Whole electrons as constraints: ScSi as its bond stretches, (5e, 9o)

The bond length is set to r = 2.4, 4.8, 6 and 7.7 Å. At each point H is the Coulomb Hamiltonian of 5 electrons in the 9 active orbitals of a ²B₂ CASSCF/cc-pVDZ solution, with 15 inner orbitals (9 a₁, 3 b₁, 3 b₂) kept full. This finite model is defined by its integrals in double precision, and its lower bounds say nothing about the continuum.

The active orbitals are rotated to diagonalize their Löwdin population on one side of the bond, A (Sc), assigned to A if that exceeds ½, and made natural within each side. At 7.7 Å, A has orbitals 1, 2, 3, 4 and 5 of these (C2v labels), where outer means beyond the valence shells:
1 (a₁): Sc 4sσ
2 (b₁): Sc 3dπ
3 (b₂): outer Sc pπ
4 (a₁): outer Sc pσ
5 (a₁): outer Sc s
6 (b₁): Si 3pπ
7 (b₂): Si 3pπ
8 (a₁): outer Si dδ
9 (a₂): outer Si dδ

E(r) is H's lowest doublet eigenvalue, in millihartree (mEh) from −1048.649 hartree, and the stretching energy is E(7.7 Å) − E(2.4 Å). Do the density-matrix lower bounds share out fractions of an electron, and what does it buy to forbid that?

Energy bounds are rounded outwards (lower ones down, upper ones up). The gaps and percentages that follow come from the printed numbers, and are rounded up where marked ≤.

⟨H⟩ is linear in the one- and two-electron density matrices (the moments), so its minimum under conditions that every state obeys is a lower bound, here certified in interval arithmetic. The minimizing moments are called the optimum. With annihilators a, occupations n = a†a and their total N, ⟨B†B⟩ ≥ 0 for any linear combination B of monomials aa (D), a†a† (Q) or a†a (G). For aaa (T1) or a†aa (T2), the three-electron terms cancel in ⟨B†B + BB†⟩ ≥ 0. T2′ is ⟨B†B + CC†⟩ ≥ 0, where C is of type a†aa and B adds single annihilators to it. The moments are averaged over the doublet (Ψ's below, too), and obey the sum rules ⟨S²⟩ = 3/4 and ⟨X(N − 5)⟩ = 0 for X = 1 or a†a.

A count K, meaning a sum of occupations with integer coefficients, has integer eigenvalues, so ⟨(K − j)(K − j − 1)⟩ ≥ 0 for every whole j. This cut is linear in the moments. It says that if ⟨K⟩ has the fractional part f, then K's variance is at least f(1 − f), where G only asks for 0.

Full CI gives a numerically exact trial state Ψ, and a stretching energy of 39.018 mEh. Each lower bound below is followed by its gap to the trial energy, as a share of that. N_A counts the active electrons on A, and is listed by its mean and variance (rounded and uncertified). A ! marks a variance that no state could have.
r | E ≤ | N_A in Ψ | E ≥ by DQG | its N_A | E ≥ by DQG+T1+T2′ | its N_A
2.4 Å | 0.11 | 2.220, 0.399 | −15.91 (41%) | 2.244, 0.335 | −1.98 (5.4%) | 2.228, 0.381
4.8 Å | 37.818 | 3.002, 0.002 | 35.76 (5.3%) | 2.999, 0.004 | 37.785 (0.085%) | 3.002, 0.002
6 Å | 38.925 | 3.000, 0.000 | 37.460 (3.8%) | 2.994, 0.001 ! | 38.922 (0.0077%) | 3.000, 0.000
7.7 Å | 39.128 | 3.000, 0.000 | 37.735 (3.6%) | 2.994, 0.001 ! | 39.127 (≤ 0.0026%) | 3.000, 0.000
So at 7.7 Å, DQG shares the charge between the sides as no state or mixture of states could. (A's number of orbitals is 5 at 7.7 Å but 4 at 2.4 Å, which shifts N_A between rows by itself.)

At 7.7 Å, Ψ has the leading weights |210001100⟩ 0.920, |012001100⟩ 0.041, |010201100⟩ 0.031, |210000011⟩ 0.0039 (digits are occupations), and the mean occupations 1.85, 1.00, 0.08, 0.06, 0.01, 1.00, 1.00, 0.00, 0.00. The DQG optimum has 1.83, 1.00, 0.09, 0.07, 0.01, 1.00, 1.00, 0.00, 0.00. A search over coefficients 0 and ±1 now adds, at first one at a time, cuts that are violated by over 0.001 (n with no arrow counts both spins). Each line describes the optimum under the cuts above it, only the first few are shown, and a sum marked ≈ was taken before rounding. From DQG, each line's cut is the best of up to six tried, except an opening one for N_A.

From DQG, where E ≥ 37.735:
K = N_A = n₁ + n₂ + n₃ + n₄ + n₅ has the mean 2.9938 and the variance 0.0008, below 0.9938×0.0062 = 0.0062 (in Ψ, 3.0000 and 0.0000). Imposing ⟨(K − 2)(K − 3)⟩ ≥ 0 gives E ≥ 37.791, with 4.0% of the gap closed.
K = n₁↑ + n₂↓ + n₃↑ + n₄↑ + n₅↓ has the mean 1.500 and the variance 0.214, below 0.500×0.500 = 0.250 (in Ψ, 1.500 and 0.251). Imposing ⟨(K − 1)(K − 2)⟩ ≥ 0 gives E ≥ 38.398, with 48% of the gap closed so far.
K = n₂↑ + n₃↑ + n₄↓ − n₃↓ − n₄↑ has the mean 0.500 and the variance 0.202, below 0.500×0.500 = 0.250 (in Ψ, 0.500 and 0.250). Imposing ⟨K(K − 1)⟩ ≥ 0 gives E ≥ 38.645, with 65% of the gap closed so far.

At 4.8 Å, the orbitals are 1 [Sc 4sσ, a₁], 2 [Sc 3dπ, b₁], 3 [outer Sc pπ, b₂], 4 [outer Sc pσ, a₁], 5 [outer Sc s, a₁], 6 [Si 3pπ, b₁], 7 [Si 3pπ, b₂], 8 [outer Si dδ, a₁] and 9 [outer Si dδ, a₂], with the first 5 on A. Ψ has the leading weights |210001100⟩ 0.916, |012001100⟩ 0.038, |010201100⟩ 0.034, |210000011⟩ 0.0038, and the mean occupations 1.85, 1.00, 0.08, 0.07, 0.01, 1.00, 0.99, 0.00, 0.00. The DQG optimum has 1.83, 1.00, 0.08, 0.08, 0.01, 1.00, 1.00, 0.00, 0.00.

From DQG, where E ≥ 35.76:
K = n₁↑ + n₃↑ + n₄↑ + n₅↓ + n₇↓ − n₂↑ − n₅↑ − n₆↑ has the mean 0.494 and the variance 0.189, below 0.494×0.506 = 0.250 (in Ψ, 0.496 and 0.258). Imposing ⟨K(K − 1)⟩ ≥ 0 gives E ≥ 35.80, with 1.9% of the gap closed.
K = n₁↑ + n₂↓ + n₃↑ + n₄↑ + n₅↓ has the mean 1.500 and the variance 0.218, below 0.500×0.500 = 0.250 (in Ψ, 1.501 and 0.253). Imposing ⟨(K − 1)(K − 2)⟩ ≥ 0 gives E ≥ 36.256, with 24% of the gap closed so far.
K = n₂↑ + n₃↑ + n₄↓ − n₃↓ − n₄↑ has the mean 0.500 and the variance 0.210, below 0.500×0.500 = 0.250 (in Ψ, 0.500 and 0.252). Imposing ⟨K(K − 1)⟩ ≥ 0 gives E ≥ 36.423, with 32% of the gap closed so far.
K = n₂ + n₆ + n₇ + n₈ + n₉ − n₁↑ has the mean 2.085 and the variance 0.065, below 0.085×0.915 = 0.078 (in Ψ, 2.075 and 0.072). Imposing ⟨(K − 2)(K − 3)⟩ ≥ 0 gives E ≥ 36.478, with 35% of the gap closed so far.
K = n₂↑ + n₅↑ + n₆↑ + n₇↑ + n₈↑ − n₅↓ has the mean 1.4972 and the variance 0.2419, below 0.4972×0.5028 = 0.2500 (in Ψ, 1.4972 and 0.2522). Imposing ⟨(K − 1)(K − 2)⟩ ≥ 0 gives E ≥ 36.489, with 35% of the gap closed so far.

The lower bounds after up to 112 such cuts each (at most 12 a round), with the share of each gap that the cut for N_A alone closes, and that all of them close (– if the search found none violated by over 0.001 at the start, or there was no gap):
r | DQG and cuts | N_A alone | all cuts | DQG+T1+T2′ and cuts | N_A alone | all cuts
2.4 Å | −15.01 (39%) | – | 5.6% | −1.95 (5.3%) | – | 1.4%
4.8 Å | 36.524 (3.3%) | – | 37% | 37.785 (0.085%) | – | –
6 Å | 38.451 (1.2%) | 2.1% (E ≥ 37.491) | 68% | 38.922 (0.0077%) | – | –
7.7 Å | 38.824 (0.78%) | 4.0% (E ≥ 37.791) | 78% | 39.127 (≤ 0.0026%) | – | –

At 7.7 Å, DQG with cuts (30 s, the whole search included) is still looser than DQG+T1+T2′ without (9.4 s). In this orbital space the stretching energy is at least 37.735 − 0.11 = 37.625 mEh by DQG, and at least 39.127 − 0.11 = 39.017 by DQG+T1+T2′.